The best order of 9 unequal inverse-square repellers in a linear harmonic trap

9 classical particles move on the x axis: 3 of kind A (charge q = 1, trap energy x²), 4 of kind B (charge q = 1, trap energy 2x²), 1 of kind C (charge q = 2, trap energy 0.5x²) and 1 of kind D (charge q = 4, trap energy x²). A pair at distance r adds qq′/r². Find the order in the ground state, and enclose its energy E₀.

Bounds, including the cost of other orders, are rounded outwards (lower ones down, upper ones up), and the closest rival's energy down and its slack up. Percentages come from the printed bounds.

Clusters first. Write each trap energy as kx²/2. The k total 25, so Lagrange's identity bounds the trap energy below by Σ_pairs kk′r²/50, and each pair can be minimized alone.
pair | number | energy | best r | minimum
AA | 3 | (2/25)r² + 1/r² | 1.88 | 0.5657
AB | 12 | (4/25)r² + 1/r² | 1.581 | 0.8000
AC | 3 | (1/25)r² + 2/r² | 2.659 | 0.5657
AD | 3 | (2/25)r² + 4/r² | 2.659 | 1.1314
BB | 6 | (8/25)r² + 1/r² | 1.33 | 1.1314
BC | 4 | (2/25)r² + 2/r² | 2.236 | 0.8000
BD | 4 | (4/25)r² + 4/r² | 2.236 | 1.6000
CD | 1 | (1/25)r² + 8/r² | 3.761 | 1.1314
So E₀ ≥ 33.90. The sum of a triple's three such pair energies has the minimum (certified as below) AAA 2.078 (×1), ABA 2.400 (×12), AAC 1.918 (×3), AAD 3.223 (×3), ABB 3.164 (×18), ABC 2.276 (×12), ABD 3.734 (×12), CAD 2.986 (×3), BBB 4.157 (×4), BBC 2.972 (×6), BBD 4.779 (×6), CBD 3.576 (×4). Each pair lies in 7 triples, and dividing the total by 7 gives E₀ ≥ 37.39. The 126 clusters of 4, divided by 21, give 40.95. The 126 clusters of 5, divided by 35, give 44.36.

In a fixed order each pair energy is convex in x′ − x, so it lies above its tangent at trial positions, a constant force 2qq′/r³. The particles then decouple. With G the net force on one from the others, minimizing kx²/2 − Gx gives E ≥ E_trial − Σ (kx − G)²/(2k) for that whole order. Take CAABBBBAD at −3.39, −2.18, −1.46, −0.8, −0.21, 0.37, 0.98, 1.68, 2.96. For each later particle, a row gives the distance, the pair energy and the force on that particle.
C₁ | 1.21, 1.36603, 2.2579 | 1.93, 0.53693, 0.5564 | 2.59, 0.29815, 0.2302 | 3.18, 0.19778, 0.1244 | 3.76, 0.14147, 0.0752 | 4.37, 0.10473, 0.0479 | 5.07, 0.07781, 0.0307 | 6.35, 0.1984, 0.0625
A₂ | 0.72, 1.92901, 5.3584 | 1.38, 0.5251, 0.761 | 1.97, 0.25767, 0.2616 | 2.55, 0.15379, 0.1206 | 3.16, 0.10014, 0.0634 | 3.86, 0.06712, 0.0348 | 5.14, 0.1514, 0.0589
A₃ | 0.66, 2.29568, 6.9566 | 1.25, 0.64, 1.024 | 1.83, 0.29861, 0.3263 | 2.44, 0.16797, 0.1377 | 3.14, 0.10142, 0.0646 | 4.42, 0.20475, 0.0926
B₄ | 0.59, 2.87274, 9.7381 | 1.17, 0.73051, 1.2487 | 1.78, 0.31562, 0.3546 | 2.48, 0.16259, 0.1311 | 3.76, 0.28293, 0.1505
B₅ | 0.58, 2.97265, 10.2505 | 1.19, 0.70616, 1.1868 | 1.89, 0.27995, 0.2962 | 3.17, 0.39805, 0.2511
B₆ | 0.61, 2.68745, 8.8113 | 1.31, 0.58272, 0.8896 | 2.59, 0.59629, 0.4605
B₇ | 0.7, 2.04082, 5.8309 | 1.98, 1.0203, 1.0306
A₈ | 1.28, 2.44141, 3.8147
particle | G | kx | slack
C₁ | −3.3852 | −3.39 | 1.15×10⁻⁵
A₂ | −4.4008 | −4.36 | 0.000416
A₃ | −2.687 | −2.92 | 0.0136
B₄ | −3.6752 | −3.2 | 0.0282
B₅ | −0.8365 | −0.84 | 1.53×10⁻⁶
B₆ | 1.8599 | 1.48 | 0.0180
B₇ | 3.7402 | 3.92 | 0.00404
A₈ | 3.4632 | 3.36 | 0.00266
D₉ | 5.9214 | 5.92 | 4.90×10⁻⁷
The rows' pair energies sum to 2.9213 + 3.18423 + 3.70843 + 4.36439 + 4.35681 + 3.86646 + 3.06112 + 2.44141, and the trap adds 27.77685. The minimum for CAABBBBAD is therefore in [55.614, 55.681].

trial for CAABBBBAD | lower | upper | gap/E₀
equal spacing 0.8 from −3.4, matched to the equilibrium | −84 | 64 | 266%
equilibrium rounded to 0.1 | 54.1 | 55.8 | 3.1%
equilibrium rounded to 0.01 | 55.614 | 55.681 | 0.12%
equilibrium rounded to 0.001 | 55.6763 | 55.6789 | 0.0047%
Measured from the final upper bound, the cluster bounds leave 39%, 33%, 26% and 20%.

The closest rival, CABBBBAAD, taken at −3.21, −1.98, −1.23, −0.61, −0.02, 0.56, 1.19, 1.87, 3.13, has the unbalanced forces −0.021, 0.046, 0.002, 0.223, −0.596, 0.445, −0.115, 0.071, −0.066, so it can't go below its energy less its slack, 56.305 − 0.082 = 56.223. Certifying all 1260 orders (up to reflection) at their equilibria, in interval arithmetic, took 2.0 s. The table has the lowest 14 and the highest two.
rank | order | spacings | E, at least
1 | CAABBBBAD | 1.21, 0.72, 0.65, 0.59, 0.58, 0.61, 0.70, 1.28 | 55.6788
2 | CABBBBAAD | 1.23, 0.75, 0.62, 0.59, 0.59, 0.63, 0.68, 1.26 | 56.303
3 | CABABBBAD | 1.22, 0.74, 0.60, 0.59, 0.58, 0.60, 0.70, 1.28 | 57.05
4 | CAAABBBBD | 1.19, 0.71, 0.63, 0.60, 0.58, 0.59, 0.65, 1.33 | 57.27
5 | CABBBABAD | 1.23, 0.75, 0.62, 0.58, 0.58, 0.59, 0.69, 1.27 | 57.32
6 | CAABBBABD | 1.21, 0.72, 0.65, 0.59, 0.58, 0.60, 0.63, 1.31 | 57.38
7 | CABBABBAD | 1.23, 0.74, 0.61, 0.57, 0.57, 0.60, 0.70, 1.27 | 57.55
8 | CAABABBBD | 1.20, 0.71, 0.64, 0.58, 0.57, 0.59, 0.64, 1.33 | 58.05
9 | CAABBABBD | 1.20, 0.72, 0.65, 0.59, 0.57, 0.58, 0.64, 1.32 | 58.09
10 | CBABBBAAD | 1.28, 0.64, 0.61, 0.58, 0.58, 0.62, 0.68, 1.25 | 58.44
11 | CABABBABD | 1.22, 0.73, 0.60, 0.59, 0.57, 0.60, 0.63, 1.31 | 58.79
12 | CABBBAABD | 1.23, 0.74, 0.61, 0.58, 0.57, 0.59, 0.62, 1.30 | 59.16
13 | CBBBBAAAD | 1.30, 0.66, 0.59, 0.58, 0.59, 0.61, 0.67, 1.24 | 59.18
14 | CBAABBBAD | 1.26, 0.63, 0.60, 0.58, 0.58, 0.60, 0.70, 1.27 | 59.31
1259 | BBAADCABB | 0.63, 0.54, 0.54, 0.80, 0.96, 0.64, 0.54, 0.62 | 98.74
1260 | BBAACDABB | 0.63, 0.54, 0.53, 0.64, 0.96, 0.80, 0.54, 0.63 | 98.79
The first equilibrium's energy is at most 55.6789. So 55.6788 ≤ E₀ ≤ 55.6789, and the ground state is CAABBBBAD. Any inequivalent order costs at least 0.62 more, about 1.1% of E₀.